Weighted clusters for the spin-1/2 Heisenberg model on the plaquette square lattice, J = (0.3, 1)

Spins 1/2 sit on the infinite plaquette square lattice. Its 2D cell has four sites (A1 to A4), and A2(0,−1) is A2 shifted by (0,−1) cells. Each cell's eight bonds form two symmetry classes:
class 1, J₁ = 0.3: A1–A2, A1–A4, A2–A3, A3–A4 (making squares)
class 2, J₂ = 1: A1–A2(0,−1), A1–A4(−1,0), A2–A3(−1,0), A3–A4(0,1) (making squares)
H = Σ J Sᵢ·Sⱼ counts each bond once, with ħ = 1. Bound the ground-state energy per site, e.

Bounds are rounded outwards (lower ones down, upper ones up). Unless stated otherwise, gaps and percentages come from the printed numbers.

Let c₁, c₂ be the means of ⟨S·S⟩ over each class. Then e = 0.3 c₁ + c₂. Adding angular momenta shows 2c₂ ≥ −1 on a two-arm star (A1, A2(0,−1), A4(−1,0)) and c₁ + 2c₂ ≥ −5/4 on a three-arm star (A1, A2, A2(0,−1), A4(−1,0)). Multiplying by 0.2 and 0.3 and summing gives e ≥ −0.5750.

Any state bounds e from above. These repeat a unit along the given cell vectors, perhaps with commuting or disjoint gates on top, so that interval arithmetic can evaluate them on the infinite lattice.
optimized unit | repeated by | e ≤
four unentangled spins | (1,0) (0,1) | −0.325 + 10⁻⁶
four spins with 8 commuting gates exp(−iθSᶻSᶻ), one a bond, in local axes | (1,0) (0,1) | −0.4535
one 16-site cluster | (2,0) (1,−2) | −0.5057
one 16-site cluster joined by three 4-site gates | (2,0) (0,2) | −0.5057

For Anderson's cluster bound, spread one cell's total couplings, 1.2 for c₁ and 4 for c₂, over the matching terms in a cluster, to make an operator W. Averaged over its symmetry copies, ⟨W⟩ = 4e in the ground state, so e ≥ λ/4 for its lowest eigenvalue λ. The weights can be tuned, and other terms added with weights that cancel over equivalent places, since neither changes that average. These are six of 50 clusters tried with tuned weights, each the best trade-off of bound and simplicity in its size range, except IV, picked as a weaker contrast:
I, A1 with its four neighbours and one further site: A1, A2(0,−1), A4(−1,0), A3(−1,−1), A2, A4
II, A1 with its four neighbours and three further sites: A1, A2(0,−1), A4(−1,0), A3(−1,−1), A2, A4, A2(−1,−1), A4(−1,−1)
III, a class-1 bond with its six neighbours and two further sites: A1, A2, A3(−1,0), A4(−1,0), A3, A4, A1(0,1), A2(0,−1), A3(−1,−1), A4(−1,1)
IV, a class-1 square with its eight neighbours: A1, A2, A3, A4, A1(1,0), A1(0,1), A2(1,0), A2(0,−1), A3(−1,0), A3(0,−1), A4(−1,0), A4(0,1)
V, A1 with its four neighbours and eight further sites: A1, A2(0,−1), A4(−1,0), A3(−1,−1), A2, A4, A3, A3(−1,0), A3(0,−1), A1(1,0), A1(0,1), A2(1,−1), A4(−1,1)
VI, a class-1 square with its eight neighbours and four further sites: A1, A2, A3, A4, A1(1,0), A1(0,1), A2(1,0), A2(0,−1), A3(−1,0), A3(0,−1), A4(−1,0), A4(0,1), A1(1,1), A2(1,−1), A3(−1,−1), A4(−1,1)

The table has certified lower bounds on e, with the number of free weights in brackets. The gap is from a row's best bound to the best trial state's energy, relative to that energy's magnitude, 0.5057.
cluster | sites | bonds by class | equal weights | tuned weights | added pair terms | added four-site terms | gap | seconds
I | 6 | 2+4 | −0.5415 | −0.5313 (1) | −0.5313 (2) | none free | 5.1% | <0.1
II | 8 | 4+4 | −0.5262 | none free | −0.5246 (1) | none free | 3.7% | 0.1
III | 10 | 5+8 | −0.5621 | −0.5225 (6) | −0.5204 (14) | −0.5194 (110) | 2.7% | 2
IV | 12 | 8+8 | −0.5559 | −0.5271 (1) | none free | none free | 4.2% | 0.3
V | 13 | 6+12 | −0.5289 | −0.5210 (7) | −0.5186 (28) | not run | 2.6% | 2
VI | 16 | 8+16 | −0.5252 | −0.5193 (2) | −0.5183 (6) | not run | 2.5% | 18
On VI, tuned weights close 30% of the gap from −0.5252 and added pair terms 5.1%. The 10 sites of III beat the 12 of IV by 0.0077.

Number the sites of III from 1 to 10. Each row's terms share its weight evenly.
for | terms | equal weight | mean in a ground state of that W | tuned weight
c₁ | 1–2 | 0.24 | −0.150 | 0.536
c₁ | 1–6, 2–5 | 0.48 | −0.165 | 0.501
c₁ | 3–4 | 0.24 | −0.154 | 0.187
c₁ | 5–6 | 0.24 | −0.696 | −0.024
c₂ | 1–4, 2–3 | 1 | −0.472 | 1.71
c₂ | 1–8, 2–7 | 1 | −0.467 | 1.465
c₂ | 3–10, 4–9 | 1 | −0.480 | 0.538
c₂ | 7–10, 8–9 | 1 | −0.510 | 0.287
Equal weights let c₁ be −0.696 on 5–6 but −0.150 on the equivalent 1–2. Tuning gives these two terms the weights −0.024 and 0.54, and both means become −0.162 in a mixture of the tuned W's lowest states. For total Sᶻ = 0, 1, 2, 3, 4, W's lowest levels are −2.0899, −2.0898, −1.8771, −1.5665, −0.4526, and no other sector goes below the least of them. With these rounded weights, interval Cholesky factorization proves W ≥ −2.0899, so e ≥ −0.5225.

That optimum still tells apart operators that the lattice makes equivalent. Added terms equalize the sets (a) and (b) in turn, each the best of up to four tried, using three of the eight further free weights.
set | added terms | mean beforehand | weight
(a) | S·S on 1–10, 2–9 | −0.112 | 0.158
(a) | S·S on 3–8, 4–7 | −0.128 | 0.002
(a) | S·S on 5–10, 6–9 | −0.175 | −0.16
(b) | S·S on 1–9, 2–10 | 0.247 | −1.568
(b) | S·S on 3–7, 4–8 | 0.249 | 1.568
The eight earlier weights are now 0.584, 0.632, 0.002, −0.018, 1.814, 1.813, 0.187, 0.186. With this rounding, W ≥ −2.0836, so e ≥ −0.5209, a gain of 0.0016. With unrounded weights, the two steps bring 70% and 30% of the gain. The table's −0.5204 comes from a separate certificate, with all 14 free weights tuned to seven decimals.

The best lower bound is the table's entry for VI with added pair terms, whose certificate isn't printed. So −0.5183 ≤ e ≤ −0.5057, which is 0.1807 to 0.1933 below the unentangled state's −0.325. Quantum Monte Carlo on 1024 sites at temperature 1/40 gives an uncertified −0.5116 ± 0.0001, 53% of the way from the lower bound to the upper.
uncertified mean | optimum of cluster VI | best trial state | difference × coefficient in e
c₁ | −0.1293 | −0.0408 | 0.0266
c₂ | −0.4794 | −0.4935 | −0.0141
The last column adds up to 0.0125, which differs from cluster VI's gap of 0.0126 owing to rounding.

Retuning cluster V, without added terms, at other values of J₁ gives these bounds, beside its uncertified means:
J₁ | e ≥ | c₁ | c₂
−0.3 | −0.5164 | 0.10 | −0.49
−0.1 | −0.5020 | 0.04 | −0.50
0.1 | −0.5022 | −0.04 | −0.50
0.5 | −0.5615 | −0.25 | −0.44
0.7 | −0.6187 | −0.31 | −0.40
1.1 | −0.7592 | −0.38 | −0.34
Used as a trial state at another J₁, the original ground state has energy e + (c₁)(J₁ − 0.3), which can't be below that row's bound. Since e ≤ −0.5057, J₁ = 0.5 gives c₁ ≥ (−0.5615 + 0.5057)/0.2 ≥ −0.279 and J₁ = 0.1 gives c₁ ≤ (−0.5022 + 0.5057)/(−0.2) ≤ −0.017.